28 bosons on Haldane's sphere at 2l = 12 with Gaussian repulsion

N = 28 bosons share the 13 orbitals of one Landau level on a sphere, a finite shell with l = 6. That is the value 2l = (1/2) N − 2 of the Read–Rezayi ν = 2 state. With n_m the number of pairs of angular momentum 2l − m (m even), and Haldane's pseudopotentials V_m as coefficients,
H = 0.709 n₀ + 0.374 n₂ + 0.212 n₄ + 0.131 n₆ + 0.09 n₈ + 0.07 n₁₀ + 0.063 n₁₂.
These are the rounded values for exp(−r²/8) in the n = 0 Landau level, with r the chord in magnetic lengths ℓ and radius √6. There is no neutralizing background. Bound the ground-state energy E.

Bounds are rounded outwards (lower ones down, upper ones up), and the certificate's constant down. Gaps come from the printed numbers.

The 7 numbers n_m ≥ 0 sum to 378. Spread evenly over the pair states they give 133.38, the mean energy of all 5.6×10⁹ states. The occupations 6 0 0 0 0 0 16 0 0 0 0 0 6 of the L_z orbitals give E ≤ 117.46. An unrestricted condensate (0.3 s) gives E ≤ 119.77. Gaps to the best upper bound are given as shares of the 15.92 gained below that mean.

Minimizing ⟨H⟩ over mean n_m, under conditions that every state obeys, bounds E from below. The rank-k density multipole has the square G_k = 28 + 2 Σ R_k(m) n_m ≥ 0, where the 6j symbol in R_k(m) = 13(−1)^m{6 6 12−m; 6 6 k} makes it a polynomial in x = (12 − m)(13 − m)/84 − 1: R₁ = x, R₂ = (84 x² + x − 28)/55.
With G₁ alone, the minimum 94.46 has n₂ ≈ 88.42 and n₄ ≈ 289.58, where R₁ ≈ 0.310, −0.143 and G₁ = 0. Dually, with rounded multipliers, every V_m ≥ 0.2631 + 0.3581 R₁, and Σ R_k n_m ≥ −14, so E ≥ 378·0.2631 − 14·0.3581 ≥ 94.43.
With G₁ and G₂ alone, the minimum 108.90 has n₂ ≈ 261.65, n₄ ≈ 24.93 and n₁₂ ≈ 91.42, where R₂ ≈ −0.357, −0.481, 1.000 and G₁ = G₂ = 0. Dually, again with rounded multipliers, every V_m ≥ 0.3038 + 0.3330 R₁ + 0.0921 R₂, so E ≥ 378·0.3038 − 14·0.4251 ≥ 108.88.
With G₁, …, G₃ alone, the minimum 112.62 has n₀ ≈ 43.57, n₂ ≈ 170.18, n₆ ≈ 80.66 and n₈ ≈ 83.59, where R₃ ≈ 0.393, −0.429, 0.455, 0.062 and G₁ = G₂ = G₃ = 0.
With G₁, …, G₄ alone, the minimum 112.70 has n₀ ≈ 46.86, n₂ ≈ 157.54, n₄ = 70/19, n₆ ≈ 129.21 and n₁₀ ≈ 40.71, where R₄ ≈ 0.208, −0.034, 0.351, −0.267, 0.364 and G₁ = G₂ = G₃ = G₄ = 0.
Each row gives the bound, and the multipole that its minimum violates most, both from unrounded n_m.
conditions | E ≥ | gap | worst multipole | time
G_k, k ≤ 1 | 94.46 | 144% | G₂ = −313 | <1 ms
G_k, k ≤ 2 | 108.90 | 54% | G₃ = −370 | <1 ms
G_k, k ≤ 3 | 112.62 | 30% | G₄ = −70 | <1 ms
G_k, k ≤ 4 | 112.70 | 30% | G₈ = −55 | <1 ms
G_k, k ≤ 5 | 112.70 | 30% | G₈ = −55 | <1 ms
G_k, k ≤ 6 | 112.70 | 30% | G₈ = −55 | <1 ms
G_k, k ≤ 8 | 112.70 | 30% | all ≥ 0 | 1 ms
Onsager's choice, subtracting the potential's own multipole expansion, gives 112.51 (gap 31%).

A rounded certificate for the full linear program subtracts
0.1785 G₁ + 0.0613 G₂ + 0.011 G₃ + 0.0012 G₄ + 0.0001 G₈
from H, leaving the constant −7.05880 and pair energies ≥ 0.31677. So E ≥ 378·0.31677 − 7.05880 ≥ 112.68. The best trial state's excess of 4.78 over that sits, by unrounded values, in G₁ (66%), G₂ (24%), G₃ (5%) and G₄ (4%), with the other 1% in smaller terms. The unrounded certificate, which isn't printed, proves the stronger 112.70.

In all, 112.70 ≤ E ≤ 117.46, with the lower bound from the unrounded certificate.

The mean n_m at each optimum, and the structure factor from all the unrounded n_m (uncertified):
m | x | spread evenly | linear program | best trial
0 | 0.86 | 103.85 | 46.65 | 70.52
2 | 0.31 | 87.23 | 159.01 | 84.86
4 | −0.14 | 70.62 | 0 | 126.85
6 | −0.50 | 54.00 | 131.03 | 29.04
8 | −0.76 | 37.38 | 10.08 | 22.81
10 | −0.93 | 20.77 | 17.06 | 29.15
12 | −1.00 | 4.15 | 14.17 | 14.77
G_k/28 for k = 1, …, 12, linear program: 0, 0, 0, 0, 2.66, 9.86, 2.82, 0, 2.34, 5.46, 2.26, 3.25.
Best trial: 0.63, 0.66, 0.83, 5.68, 0.96, 1.74, 2.82, 5.10, 3.76, 3.28, 1.41, 3.80.

Adding ⟨H⟩ ≤ 117.46 and extremizing each quantity proves that every ground state has 46.60 ≤ ⟨n₀⟩ ≤ 101.81, ⟨n₂⟩ ≤ 163.91, ⟨G₄⟩ ≤ 223.44 and G₁ ≤ 26.7. As L(L + 1) = 42 G₁, its angular momentum is L ≤ 32, out of a possible 168.